A two-dimensional donor in a disc with a magnetic field: local-energy bounds

In effective atomic units, H = ½(−i∇ + A)² − 1/r acts in the 2D continuum region r < 2, with ψ = 0 at r = 2. The vector potential A_φ = ½r describes a uniform field B = 1. States go as e^(imφ). Bound E, the lowest level with m = 0, from both sides. Levels are counted within that sector.

Bounds are rounded outwards (lower ones down, upper ones up). Gaps and shortfalls come from the printed numbers.

Here ½(m/r + A_φ)² = 0.125r². The term 0.125r² is at least 0. Removing the wall at r = 2 lowers every level, to the Coulomb level n = 1/2, so E ≥ −1²/(2·0.5²) = −2.000.

Put r = 2x and write the radial function as f(x). On 0 < x < 1,
  Hf = [−x f″ − f′ − (4 − 4x³)f]/(8x).
The boundary condition is f(1) = 0. If f > 0 inside, E lies between the extremes of the local energy e = Hf/f (Barta). For e to stay finite, f needs f′(0) = −4f(0) (the cusp) and f″(1) = −f′(1).

For f = a₀ + a₁x + a₂x² + a₃x³ that means 4a₀ + a₁ = 0, a₀ + a₁ + a₂ + a₃ = 0 and a₁ + 4a₂ + 9a₃ = 0, so f = 5 − 20x + 23x² − 8x³ = (1 − x)(5 − 15x + 8x²). It has a zero between 0 and 1/2, since f(1/2) = −1/4, and gives no bound.

Degree 7 allows:
  f = (1 − x)(18 − 54x + 85x² − 85x³ + 56x⁴ − 22x⁵ + 4x⁶) = 18 − 72x + 139x² − 170x³ + 141x⁴ − 78x⁵ + 26x⁶ − 4x⁷,
  f′ = −72 + 278x − 510x² + 564x³ − 390x⁴ + 156x⁵ − 28x⁶,
  f″ = 278 − 1020x + 1692x² − 1560x³ + 780x⁴ − 168x⁵,
  8x·Hf = −268x + 974x² − 1504x³ + 1098x⁴ − 68x⁵ − 588x⁶ + 580x⁷ − 312x⁸ + 104x⁹ − 16x¹⁰,
  e = (−134 + 353x − 399x² + 150x³ + 116x⁴ − 178x⁵ + 112x⁶ − 44x⁷ + 8x⁸)/(72 − 216x + 340x² − 340x³ + 224x⁴ − 88x⁵ + 16x⁶).
Expand both polynomials in x^j(1 − x)^(8 − j):
j | numerator | denominator | ratio
0 | −134 | 72 | −1.861
1 | −719 | 360 | −1.997
2 | −1680 | 844 | −1.991
3 | −2335 | 1196 | −1.952
4 | −2144 | 1104 | −1.942
5 | −1343 | 680 | −1.975
6 | −550 | 276 | −1.993
7 | −135 | 68 | −1.985
8 | −16 | 8 | −2.000
The denominators are positive, so f has no other zero and e is a weighted mean of the ratios. Rows 8 and 0 prove −2.000 ≤ E ≤ −1.861.

Degree 9 does better:
  f = (1 − x)(123 − 369x + 600x² − 673x³ + 584x⁴ − 395x⁵ + 198x⁶ − 64x⁷ + 10x⁸) = 123 − 492x + 969x² − 1273x³ + 1257x⁴ − 979x⁵ + 593x⁶ − 262x⁷ + 74x⁸ − 10x⁹,
  f′ = −492 + 1938x − 3819x² + 5028x³ − 4895x⁴ + 3558x⁵ − 1834x⁶ + 592x⁷ − 90x⁸,
  f″ = 1938 − 7638x + 15084x² − 19580x³ + 17790x⁴ − 11004x⁵ + 4144x⁶ − 720x⁷,
  8x·Hf = −1908x + 7581x² − 14528x³ + 17479x⁴ − 13556x⁵ + 5374x⁶ + 1340x⁷ − 3402x⁸ + 2412x⁹ − 1048x¹⁰ + 296x¹¹ − 40x¹²,
  e = (−1908 + 5673x − 8855x² + 8624x³ − 4932x⁴ + 442x⁵ + 1782x⁶ − 1620x⁷ + 792x⁸ − 256x⁹ + 40x¹⁰)/(984 − 2952x + 4800x² − 5384x³ + 4672x⁴ − 3160x⁵ + 1584x⁶ − 512x⁷ + 80x⁸).
Expand both polynomials in x^j(1 − x)^(10 − j):
j | numerator | denominator | ratio
0 | −1908 | 984 | −1.93902
1 | −13407 | 6888 | −1.94643
2 | −43658 | 22512 | −1.93932
3 | −86948 | 44824 | −1.93976
4 | −116652 | 60056 | −1.94239
5 | −109944 | 56624 | −1.94165
6 | −73880 | 38112 | −1.93850
7 | −35180 | 18136 | −1.93979
8 | −11404 | 5872 | −1.94210
9 | −2281 | 1176 | −1.93963
10 | −218 | 112 | −1.94643
Rows 1 and 6, rounded outwards, prove −1.94643 ≤ E ≤ −1.93849.

The next level in the sector is Δ ≈ 3.72 higher. Polynomials fitted to flatten e about a numerical solution's energy, checked exactly, give:
degree | lower | upper | gap/Δ | seconds
5 | −2.17 | −1.58 | 0.16 | 0.007
7 | −1.951 | −1.928 | 0.0062 | 0.01
9 | −1.94170 | −1.94118 | 1.4e-4 | 0.02
11 | −1.9414525 | −1.9414437 | 2.4e-6 | 0.02
14 | −1.941448140 | −1.941448126 | 3.8e-9 | 0.03

At E ≈ −1.9414 the eigenfunction's series begins 1 − 4x + 7.88x² − 10.4x³ + 10.5x⁴ − 8.79x⁵, and f/123 begins 1 − 4x + 7.88x² − 10.3x³ + 10.2x⁴ − 7.96x⁵. The printed f of degree 9 has ⟨r⟩ ≈ 0.4664, against 0.4663 for the eigenfunction (both uncertified). Its bounds are 0.0021 Δ apart, while its mean energy is only 6.2e-9 Δ above E (from unrounded values). The comparison bound falls short of the best upper bound by 0.016 Δ (free atom).

The sector's lowest level of H + gr² is concave in g, with slope ⟨r²⟩. Local-energy bounds put it above −1.9383328 at g = 0.01, above −1.9445723 at g = −0.01 and below −1.9414481 at g = 0. The two chords give 0.31153 ≤ ⟨r²⟩ ≤ 0.31242.